Two-sided bounds for a Dirac particle in the Tietz potential

In the continuum in three dimensions (ħ = c = 1, unit mass), the radial Dirac equations are G′ + κG/r = (1 + E − V)F and F′ − κF/r = (1 − E + V)G, with V = −0.95/(r(1 + 0.02r)²). The less singular solution is taken at r = 0. Bound the lowest level above −1 for κ = −1 (1s1/2), κ = −2 (2p3/2) and κ = 1 (2p1/2). Errors are relative to the binding energy 1 − E.

Bounds are rounded outwards (lower ones down, upper ones up). Errors come from the printed numbers.

Eliminating F shows that Q = ∫[(G′ + κG/r)²/(1 + E − V) + (1 − E + V)G²] dr vanishes on an eigenfunction. Its denominator is positive for E > −1, as V ≤ 0. Completing the square with any guess y(r) for −F/G gives Q ≥ ∫(1 + y²)(L − E)G² dr, where L = V + (1 − y² + y′ − 2κy/r)/(1 + y²). So E ≥ inf L. Since Q falls as E rises, any G with Q < 0 at a trial energy under 1 puts a level below it (Talman's minimax). Averages are taken in G². From a simple start, and with coefficients from convex optimization, each step adds the term that does best and can be rounded and proved in interval arithmetic, with near ties going to the shorter formula. A few of the others, picked by rank, are compared with it, using unrounded and uncertified optima. The tables give L at a few radii, the lower bound's error, and the time to round and prove it. Errors are measured from the middle of a validated node count's interval.

Take κ = −1 (1s1/2). As V ≥ −0.95/r, E ≥ √(1 − 0.95²) ≥ 0.312 (5.7%).
1. With y = 0.724, L = V + (0.475824 + 1.448/r)/1.524176 ≥ 0.312, tightest at r = ∞.
2. Adding r/(2 + r) removes 82% of the error. That gain would be 98% as large with e^(−0.5r) and 10% with 1/(0.02 + r). With y = 0.728 − 0.029r/(2 + r), y′ + 2y/r = 1.456/r − 0.058(3 + r)/(2 + r)² and L ≥ 0.3427, tightest at r ≈ 0.28.
3. Adding r e^(−0.5r) removes 93% of the error. That gain would be 99% as large with e^(−r) and 35% with r/(0.2 + r). With y = 0.72395 − 0.0292r/(2 + r) + 0.0133r e^(−0.5r), y′ + 2y/r = 1.4479/r − 0.0584(3 + r)/(2 + r)² + 0.00665(6 − r)e^(−0.5r) and L ≥ 0.34886, tightest at r ≈ 0.79.
4. Adding r/(1 + r²) removes 42% of the error. That gain would be 80% as large with e^(−0.5r) and 4.7% with 1/(0.2 + r). With y = 0.72395 − 0.0294r/(2 + r) + 0.016r e^(−0.5r) − 0.00234r/(1 + r²), y′ + 2y/r = 1.4479/r − 0.0588(3 + r)/(2 + r)² + 0.008(6 − r)e^(−0.5r) − 0.00234(3 + r²)/(1 + r²)² and L ≥ 0.34905, tightest at r ≈ 0.19 and 1.2.
A node count gives 0.34930874 < E < 0.34930876.
step | L(0.04) | L(0.25) | L(0.69) | L(1.5) | L(3) | error | time
1 | 0.351 | 0.350 | 0.349 | 0.349 | 0.347 | 5.7% | 20 ms
2 | 0.3721 | 0.3428 | 0.3464 | 0.3536 | 0.3604 | 1.0% | 0.1 s
3 | 0.34894 | 0.34902 | 0.34887 | 0.34950 | 0.35412 | 0.069% | 0.2 s
4 | 0.34913 | 0.34907 | 0.34918 | 0.34915 | 0.35294 | 0.040% | 0.3 s
G = r e^(−1.6r) has ⟨V⟩ ≈ −1.48303 and ⟨1.6²/(1.48 − V)⟩ ≈ 0.96299, whose sum is below −0.52, so E ≤ 0.48 (20%). G = r^0.31 e^(−0.945r) has ⟨V⟩ ≈ −2.858910398 and ⟨(0.69/r + 0.945)²/(1.349318 − V)⟩ ≈ 2.208221994, whose sum is below −0.650682, so E ≤ 0.349318 (0.0014%). The Schrödinger equation gives about 0.5850, rest mass included, which these bounds exclude even without the node count.

Take κ = −2 (2p3/2). As V ≥ −0.95/r, E ≥ √(1 − (0.95/2)²) ≥ 0.8799 (38%).
1. With y = 0.253, L = V + (0.935991 + 1.012/r)/1.064009 ≥ 0.8796, tightest at r = ∞.
2. Adding 1/(20 + r) removes 98% of the error. That gain would be 99% as large with e^(−0.05r). With y = 0.2136 + 0.84/(20 + r), y′ + 4y/r = 0.8544/r + 0.84(80 + 3r)/(r(20 + r)²) and L ≥ 0.9127, tightest at r ≈ 3.6 and ∞.
3. Adding e^(−0.1r) removes 98% of the error. That gain would be 99.7% as large with r e^(−0.05r). With y = 0.2 + 1.618/(20 + r) − 0.02807e^(−0.1r), y′ + 4y/r = 0.8/r + 1.618(80 + 3r)/(r(20 + r)²) + 0.002807(r − 40)e^(−0.1r)/r and L ≥ 0.913223, tightest at r ≈ 2.6 and 7.2.
A node count gives 0.91323349 < E < 0.91323350.
step | L(1) | L(2.6) | L(4.5) | L(7.2) | L(10) | error | time
1 | 0.9177 | 0.9153 | 0.9134 | 0.9110 | 0.9088 | 39% | 20 ms
2 | 0.91735 | 0.91294 | 0.91280 | 0.91347 | 0.91415 | 0.61% | 0.1 s
3 | 0.913363 | 0.913224 | 0.913230 | 0.913223 | 0.913250 | 0.012% | 0.2 s
G = r² e^(−0.52r) has ⟨V⟩ ≈ −0.2137576 and ⟨0.52²/(1.91382 − V)⟩ ≈ 0.1275694, whose sum is below −0.08618, so E ≤ 0.91382 (0.68%). G = r^1.75 e^(−0.462r) has ⟨V⟩ ≈ −0.217600742 and ⟨(0.25/r + 0.462)²/(1.9132357 − V)⟩ ≈ 0.130836354, whose sum is below −0.0867643, so E ≤ 0.9132357 (0.0025%).

Take κ = 1 (2p1/2).
1. With y = −1.38 + 1.5r/(0.5 + r), y′ − 2y/r = 2.76/r − 3(1 + 4r)/(1 + 2r)² and L ≥ 0.775, tightest at r ≈ 1.4.
2. Adding r/√(4 + r²) removes 86% of the error. That gain would be 94% as large with e^(−0.5r). With y = −1.38 + 1.05r/(0.5 + r) + 0.508r/√(4 + r²), y′ − 2y/r = 2.76/r − 2.1(1 + 4r)/(1 + 2r)² − 1.016(2 + r²)/(4 + r²)^(3/2) and L ≥ 0.8355, tightest at r ≈ 0.64 and 2.9.
3. Adding r e^(−5r) removes 38% of the error. That gain would be 95% as large with 1/(0.2 + r). With y = −1.38 + 1.03r/(0.5 + r) + 0.516r/√(4 + r²) − 0.31r e^(−5r), y′ − 2y/r = 2.76/r − 2.06(1 + 4r)/(1 + 2r)² − 1.032(2 + r²)/(4 + r²)^(3/2) + 0.31(1 + 5r)e^(−5r) and L ≥ 0.8393, tightest at r ≈ 0.58 and 2.7.
A node count gives 0.84548 < E < 0.84549.
step | L(0.1) | L(0.83) | L(2.1) | L(4.1) | L(8) | error | time
1 | 1.257 | 0.811 | 0.792 | 0.855 | 0.912 | 46% | 0.2 s
2 | 0.9548 | 0.8389 | 0.8398 | 0.8419 | 0.8773 | 6.5% | 0.2 s
3 | 0.8427 | 0.8410 | 0.8417 | 0.8473 | 0.8841 | 4.0% | 0.4 s
G = r² e^(−0.78r) has ⟨V⟩ ≈ −0.33582 and ⟨(3/r − 0.78)²/(1.883 − V)⟩ ≈ 0.21828, whose sum is below −0.117, so E ≤ 0.883 (24%). G = r^0.56 e^(−0.381r) has ⟨V⟩ ≈ −0.611205 and ⟨(1.56/r − 0.381)²/(1.8489 − V)⟩ ≈ 0.459999, whose sum is below −0.1511, so E ≤ 0.8489 (2.2%).

Without the node counts, the best bounds above put E(−2) − E(−1) between 0.56390 and 0.56419, and E(1) − E(−2) between −0.0740 and −0.0643, which fixes the sign of this spin–orbit splitting.